A Delsarte–Yudin test of the axes through the roots of E₆ as a ground state of −ln r on ℝP⁵

N = 36 undirected axes in ℝ⁶ act as classical particles. Two at an angle θ have the distance r = sin θ. The energy E sums −ln r over all 630 pairs, and E₀ is its minimum. The candidate is the axes through the roots of E₆, normalized.

Bounds are rounded outwards (lower ones down, upper ones up).

The Coxeter number is 12, so there are 6 × 12 roots. Each has its negative, 2 × 12 − 4 = 20 roots at 60°, as many at 120°, and the rest at 90°. Opposite points share an axis, so the counts at ± each inner product are added and halved.

With t = cos²θ, a pair has f(t) = −½ ln(1 − t). The zonal polynomials of ℝP⁵ are P₁ = (6t − 1)/5, P₂ = (80t² − 48t + 3)/35, P₃ = (112t³ − 120t² + 30t − 1)/21, … Decimals are calculated from unrounded values, and then rounded.
t | partners n | f | P₁ | P₂ | P₃
0 | 15 | 0 | −1/5 | 3/35 | −1/21
1/4 | 20 | 0.14384104 | 1/10 | −4/35 | 1/28
So E/N = ½ Σ n f = 1.4384104. The candidate's structure factors S_k = 1 + Σ n P_k are S₁ = 0, S₂ = 0, S₃ = 1, so it's a 2-design. Any configuration's S_k are sums of squares, and for h = Σ c_k P_k,
2E/N = 36c₀ − h(1) + Σ n (f − h) + Σ_(k≥1) c_k S_k.
A bound needs h ≤ f and c₁, c₂, … ≥ 0.

Equality needs h to touch f at each of the candidate's values of t, tangentially except at 0. That takes degree 2, which the design's strength covers. The divided differences of f at 0, 1/4, 1/4 are
order 0: 0, 0.14384104, 0.14384104
order 1: 0.57536414, 0.66666667
order 2: 0.36521009
Newton's products expand as
t = 1/6 + (5/6) P₁
t(t − 1/4) = 1/48 + (7/24) P₁ + (7/16) P₂
So h = 0.10350257 + 0.58598973 P₁ + 0.15977941 P₂. The slack f − h = t(t − 1/4)² f⁽³⁾(ξ)/6 is nonnegative, like every derivative of f.

Hence E₀/N ≥ (36c₀ − h(1))/2 ≈ (36 × 0.10350257 − 0.84927171)/2. Both slack sums vanish exactly on the candidate, so it is a ground state, and 1.438410 ≤ E₀/N ≤ 1.438411. Newton's products have no negative coefficient on P₁, P₂, …, so the proof works for every f with nonnegative derivatives: the candidate is universally optimal in Cohn and Kumar's sense.

Lower degrees give 1.348 (degree 1, contacts at 0.143).